Building Bazley's bound for ¹A₁, ³A₁ and ³B₂ in LiH₂³⁺ (isosceles triangle with apex angle 45°, R = 1.25 bohr)

Two electrons move in the continuum around fixed nuclei: H(1) and H(2) are each a distance R from Li, at an angle of 45°, where R = 1.25. In atomic units Ĥ = h₁ + h₂ + 1/r₁₂, with h = −∇²/2 − 1/r_H(1) − 3/r_Li − 1/r_H(2). Energies omit the nuclear repulsion, 1/0.957 + 2·3/1.25 ≈ 5.845. The point group is C2v, with H(1) at (0, 0.48, −0.69), Li at (0, 0, 0.46) and H(2) at (0, −0.48, −0.69). In each of the sectors ¹A₁ (totally symmetric), ³A₁ and ³B₂ (transforming like y), the levels are E₀ ≤ E₁ ≤ …, with each multiplet counted once. Which configurations carry the lower bound on E₀?

Bounds are rounded outwards (lower ones down, upper ones up). Gaps and percentages come from the printed numbers.

The states of h below −0.59 are counted by the eigenvalues above 1 of its Birman–Schwinger kernel. Expanding that in 1950 Sturmians, with a bound on the rest, shows that eigenvalue number 31 is at most 0.95, so there are only 30: 13×a₁ + 7×b₂ + 7×b₁ + 3×a₂. Gaussian orbitals |i⟩ approximate those, and 4×a₁ + 2×b₂ + 2×b₁ + a₂ more, marked °, allow for correlation. Bounds on their residuals prove h ≥ Σ eᵢ|i⟩⟨i| − 0.59(1 − P), where P projects on all 39. These are the main ones used below, with their radius about the centre of charge, their mean inverse distance from each kind of centre (which shows where they sit) and their e:

orbital | √⟨r²⟩ | ⟨1/r_H(1)⟩ | ⟨1/r_Li⟩ | e
1a₁ | 0.703 | 0.85 | 2.94 | −6.147
2a₁ | 1.13 | 1.37 | 1.04 | −3.395
1b₂ | 1.38 | 0.90 | 0.87 | −2.568
3a₁ | 1.9 | 0.51 | 0.85 | −2.048
4a₁ | 2.2 | 0.65 | 0.63 | −1.516
2b₂ | 2.1 | 0.66 | 0.62 | −1.498
5a₁ | 2.6 | 0.53 | 0.51 | −1.401
3b₂ | 3.1 | 0.43 | 0.44 | −1.211
7a₁ | 3.8 | 0.30 | 0.42 | −1.034
8a₁ | 4.3 | 0.35 | 0.34 | −0.834
7b₂ | 5.5 | 0.26 | 0.26 | −0.704
13a₁ | 6.3 | 0.20 | 0.25 | −0.623
9b₂° | 2.5 | 0.85 | 1.15 | −0.058
16a₁° | 2.2 | 0.96 | 1.45 | −0.056
17a₁° | 2.3 | 0.61 | 2.58 | 0.188

Without repulsion a configuration has its bare energy, the sum of its e. A state with an electron outside P is only known to lie above −6.147 − 0.59 = −6.737, a ceiling on every bound from these orbitals. Bazley's projection restores part of the repulsion: by Cauchy–Schwarz, 1/r₁₂ is at least the operator that is (Q r₁₂ Q)⁻¹ on a set Q of configurations and 0 elsewhere, so that replacement lowers every level. A bound is set either by an eigenvalue of the matrix inside Q or by something left outside. Q starts from the lowest configuration. Each later step adds the lowest one outside if that holds the bound down, and otherwise the one that gains most at that step. The first few give a certificate: with their bare energies D on a diagonal and a rounded matrix M ≥ Q r₁₂ Q, completing squares in D + M⁻¹ − x leaves as many negative ones as there are eigenvalues below x. That is done with the exact M⁻¹ and shown rounded, without terms under 0.0005, and rounding M and x can leave it a little below the table's row for the same configurations. The conclusions use each table's last row, and not these short certificates.

¹A₁ has 17·18/2 (a₁⊗a₁) + 9·10/2 (b₂⊗b₂) + 9·10/2 (b₁⊗b₁) + 4·5/2 (a₂⊗a₂) = 253 configurations. From above, 256 correlated Gaussians give −10.6121, which leaves 1.6819 to recover from bare (1a₁)².

added to Q | its bare energy | bound set by | E₀ ≥ | recovered
(1a₁)² | −6.147 − 6.147 = −12.294 | Q's matrix | −10.951 | 79.9%
1a₁ 3a₁ | −6.147 − 2.048 = −8.195 | Q's matrix | −10.921 | 81.6%
1a₁ 2a₁ | −6.147 − 3.395 = −9.542 | Q's matrix | −10.896 | 83.1%
1a₁ 17a₁° | −6.147 + 0.188 = −5.959 | Q's matrix | −10.869 | 84.7%
1a₁ 7a₁ | −6.147 − 1.034 = −7.181 | Q's matrix | −10.855 | 85.6%
1a₁ 13a₁ | −6.147 − 0.623 = −6.770 | Q's matrix | −10.838 | 86.6%
1a₁ 5a₁ | −6.147 − 1.401 = −7.548 | Q's matrix | −10.833 | 86.9%
all 253 |  | Q's matrix | −10.735 | 92.7%

For the first three, with x = −10.898:

rows of M | rows of M⁻¹, to four decimals | diagonal of D + M⁻¹ − x
0.745  −0.183  −0.175 | 1.4181  0.1374  0.1790 | 0.0221
−0.183  1.729  0.123 | 0.1374  0.5956  −0.0381 | 3.2986
−0.175  0.123  1.292 | 0.1790  −0.0381  0.8019 | 2.1579

The quadratic form is about 3.299(v₂ + 0.042v₁ − 0.012v₃)² + 2.157(v₃ + 0.084v₁)² + 0.0012v₁². Outside Q nothing is below 1a₁ 4a₁ at −7.663, so E₀ ≥ −10.898, against the table's −10.896.

³A₁ has 17·16/2 (a₁⊗a₁) + 9·8/2 (b₂⊗b₂) + 9·8/2 (b₁⊗b₁) + 4·3/2 (a₂⊗a₂) = 214 configurations. From above, 256 correlated Gaussians give −8.7720, which leaves 0.7700 to recover from bare 1a₁ 2a₁.

added to Q | its bare energy | bound set by | E₀ ≥ | recovered
1a₁ 2a₁ | −6.147 − 3.395 = −9.542 | Q's matrix | −8.852 | 89.6%
1a₁ 4a₁ | −6.147 − 1.516 = −7.663 | Q's matrix | −8.843 | 90.8%
2a₁ 3a₁ | −3.395 − 2.048 = −5.443 | Q's matrix | −8.836 | 91.7%
1a₁ 16a₁° | −6.147 − 0.056 = −6.203 | Q's matrix | −8.831 | 92.3%
1a₁ 5a₁ | −6.147 − 1.401 = −7.548 | Q's matrix | −8.826 | 93.0%
1a₁ 8a₁ | −6.147 − 0.834 = −6.981 | Q's matrix | −8.823 | 93.4%
2a₁ 17a₁° | −3.395 + 0.188 = −3.207 | Q's matrix | −8.820 | 93.8%
all 214 |  | Q's matrix | −8.786 | 98.2%

For the first three, with x = −8.837:

rows of M | rows of M⁻¹, to four decimals | diagonal of D + M⁻¹ − x
1.449  −0.246  −0.184 | 0.7102  0.0766  0.0557 | 0.0052
−0.246  2.267  0.019 | 0.0766  0.4494  0.0024 | 1.6234
−0.184  0.019  2.321 | 0.0557  0.0024  0.4352 | 3.8292

The quadratic form is about 3.829(v₃ + 0.015v₁ + 0.001v₂)² + 1.623(v₂ + 0.047v₁)² + 0.0008v₁². Outside Q nothing is below 1a₁ 3a₁ at −8.195, so E₀ ≥ −8.837, against the table's −8.836.

³B₂ has 17·9 (a₁⊗b₂) + 9·4 (b₁⊗a₂) = 189 configurations. From above, 256 correlated Gaussians give −7.9722, which leaves 0.7428 to recover from bare 1a₁ 1b₂.

added to Q | its bare energy | bound set by | E₀ ≥ | recovered
1a₁ 1b₂ | −6.147 − 2.568 = −8.715 | Q's matrix | −8.050 | 89.5%
1a₁ 3b₂ | −6.147 − 1.211 = −7.358 | Q's matrix | −8.037 | 91.3%
1a₁ 9b₂° | −6.147 − 0.058 = −6.205 | Q's matrix | −8.029 | 92.4%
1a₁ 7b₂ | −6.147 − 0.704 = −6.851 | Q's matrix | −8.022 | 93.3%
1b₂ 3a₁ | −2.568 − 2.048 = −4.616 | Q's matrix | −8.016 | 94.1%
2a₁ 2b₂ | −3.395 − 1.498 = −4.893 | Q's matrix | −8.014 | 94.4%
1a₁ 2b₂ | −6.147 − 1.498 = −7.645 | Q's matrix | −8.012 | 94.6%
all 189 |  | Q's matrix | −7.985 | 98.3%

For the first three, with x = −8.03:

rows of M | rows of M⁻¹, to four decimals | diagonal of D + M⁻¹ − x
1.503  −0.359  −0.164 | 0.6966  0.0948  0.0794 | 0.0116
−0.359  2.997  −0.428 | 0.0948  0.3574  0.0864 | 1.0294
−0.164  −0.428  1.951 | 0.0794  0.0864  0.5382 | 2.3632

The quadratic form is about 2.363(v₃ + 0.034v₁ + 0.037v₂)² + 1.026(v₂ + 0.090v₁)² + 0.0007v₁². Outside Q nothing is below 1a₁ 2b₂ at −7.645, so E₀ ≥ −8.03, against the table's −8.029.

Taking out of the full Q every configuration with an orbital of one symmetry lowers the bounds by:

orbitals | ¹A₁ | ³A₁ | ³B₂
a₁ | 1.559 (to bare (1a₁)²) | 0.756 (to bare 1a₁ 2a₁) | 0.730 (to bare 1a₁ 1b₂)
b₂ | 0.020 | 0.004 | 0.730 (to bare 1a₁ 1b₂)
b₁ | 0.020 | 0.004 | 0.004
a₂ | 0.001 | under 0.001 | 0.004

The full bounds took 19 s. In the vector that attains each (uncertified), the slack comes from the projected repulsion and from replacing h by e. Those two parts reach from the unrounded bound up to that vector's own true energy, and so need not add up to the gap to the Gaussians' upper bound. That gap is also given relative to the ionization energy (the ion's ground energy, from a separate trial function, less this level's upper bound: −6.145 + 10.612 = 4.467 for ¹A₁, −6.145 + 8.772 = 2.627 for ³A₁, −6.145 + 7.972 = 1.827 for ³B₂).

sector | leading weights | true − projected repulsion | ⟨h₁ + h₂⟩ − bare | gap
¹A₁ | (1a₁)² 0.975, 1a₁ 2a₁ 0.013, 1a₁ 3a₁ 0.0052 | 1.5913 − 1.4649 = 0.1264 | 0.0132 | 0.1229 (2.8%)
³A₁ | 1a₁ 2a₁ 0.990, 1a₁ 4a₁ 0.0038, 1a₁ 5a₁ 0.0016 | 0.7410 − 0.7323 = 0.0087 | 0.0084 | 0.0140 (0.53%)
³B₂ | 1a₁ 1b₂ 0.977, 1a₁ 3b₂ 0.013, 1a₁ 2b₂ 0.0042 | 0.7031 − 0.6935 = 0.0096 | 0.0069 | 0.0128 (0.70%)